Rydberg blockade on a king's graph with vacancies (40 atoms), at detuning Δ = 1

40 atoms sit on a square grid of spacing 1 (dots are empty):
  1  .  2  3  4  5  .
  .  6  7  8  9 10 11
 12 13 14  .  . 15 16
 17 18 19 20 21 22 23
 24 25 26 27 28  . 29
 30 31 32 33 34 35  .
 36 37 38  . 39 40  .
A radius of 1.6 blockades 110 pairs. No such pair may be doubly excited. In units of half the Rabi frequency, H = −Σ σˣᵢ − Δk on the allowed configurations, where k counts excited atoms and Δ = 1. Bound the lowest energy E₀.

Bounds, including those on Hψ/ψ, ⟨k⟩ and the cliques' levels, are rounded outwards (lower ones down, upper ones up). Widths come from the printed bounds.

Keeping the blockade only inside the cliques {1}, {2,3,7,8}, {4,5,9,10}, {6,12,13}, {11,15,16}, {14,19}, {17,18,24,25}, {20,21,28}, {22,23,29}, {26,27,32,33}, {30,31,36,37}, {34,35,39,40}, {38} enlarges the space, which can only lower the energy. Each clique is then a superatom whose drive grows as √size, with lowest level −(1 + √(1 + 4×4))/2 > −2.562, −(1 + √(1 + 4×3))/2 > −2.303, −(1 + √(1 + 4×2))/2 = −2 and −(1 + √(1 + 4×1))/2 > −1.619, so E₀ ≥ −6×2.562 − 4×2.303 − 2 − 2×1.619 = −29.822. Keeping it inside the larger parts {1…20} and {21…40}, with 2002 and 1949 states, certified diagonalization gives E₀ ≥ −12.741 − 13.041 = −25.782.

Off-diagonal elements are ≤ 0, so E₀ ≥ min Hψ/ψ for any ψ > 0 (Barta). The N(k) configurations with k excitations leave at most F(k) atoms free to be excited. Take ψ = 0.75ᵏ. Then Hψ/ψ (last column) is lowest for an excited set that leaves the most free:
k | N | F | −k/0.75 − k − 0.75F ≥
0 | 1 | 40 | −30
1 | 40 | 38 | −30.84
2 | 670 | 34 | −30.17
3 | 6160 | 31 | −30.25
4 | 34,288 | 28 | −30.34
5 | 120,486 | 25 | −30.42
6 | 271,294 | 21 | −29.75
7 | 390,823 | 18 | −29.84
8 | 355,437 | 16 | −30.67
9 | 199,618 | 12 | −30
10 | 67,290 | 9 | −30.09
11 | 13,072 | 7 | −30.92
12 | 1306 | 4 | −31
13 | 48 | 0 | −30.34
So this ψ gives E₀ ≥ −31.00. From above, ψ = 0.75ᵏ weights the rows by N×0.5625ᵏ ≈ 1, 22.5, 212, 1096, 3433, 6785, 8594, 6964, 3562, 1125, 213, 23.3, 1.31, 0.0271. The unrounded weights give ⟨k⟩ ≥ 6.0167, so E₀ ≤ −(1 + 2/0.75)⟨k⟩ ≤ −22.06.

Now let ψ be any function of k. Barta gives E₀ ≥ −30.23 if every ratio r(k) = ψ(k+1)/ψ(k) has F(k)r(k) ≤ 30.23 − k − k/r(k−1). Rounding each down:
  r(0) = 30.23/40 → 0.755
  r(1) = (30.23 − 1 − 1/0.755)/38 → 0.734
  r(2) = (30.23 − 2 − 2/0.734)/34 → 0.75
  r(3) = (30.23 − 3 − 3/0.75)/31 → 0.749
  r(4) = (30.23 − 4 − 4/0.749)/28 → 0.746
  r(5) = (30.23 − 5 − 5/0.746)/25 → 0.741
  r(6) = (30.23 − 6 − 6/0.741)/21 → 0.768
  r(7) = (30.23 − 7 − 7/0.768)/18 → 0.784
  r(8) = (30.23 − 8 − 8/0.784)/16 → 0.751
  r(9) = (30.23 − 9 − 9/0.751)/12 → 0.77
  r(10) = (30.23 − 10 − 10/0.77)/9 → 0.804
  r(11) = (30.23 − 11 − 11/0.804)/7 → 0.792
  r(12) = (30.23 − 12 − 12/0.792)/4 → 0.769
and finally 30.23 − 13 − 13/0.769 ≈ 0.32 ≥ 0. This is a tridiagonal eigenproblem with squared off-diagonals (k+1)F(k) = 40, 76, 102, 124, 140, 150, 147, 144, 144, 120, 99, 84, 52. Rayleigh's upper bound replaces F(k) by its mean (k+1)N(k+1)/N(k), giving 40, 67.0, 82.7, 89.1, 87.8, 81.1, 70.6, 58.2, 45.5, 33.7, 23.5, 14.4, 6.21.

Barta's and Rayleigh's bounds, each optimized separately, with parameters counted after symmetry and widths relative to the 9.15 that driving provably gains below −13:
  ψ(k), from the two tridiagonal eigenvalues (13 parameters): [−30.23, −22.15], 88%
The larger parts do better from below, and narrow that to [−25.782, −22.15], 40%.

Elsewhere ψ(k) gives [−8.68, −7.70] at Δ = −4, [−22.79, −17.10] at Δ = 0, [−39.46, −30.01] at Δ = 2 and [−262.54, −260.31] at Δ = 20. For large Δ the ends approach −13Δ − 52/Δ and −13Δ − 6.21/Δ.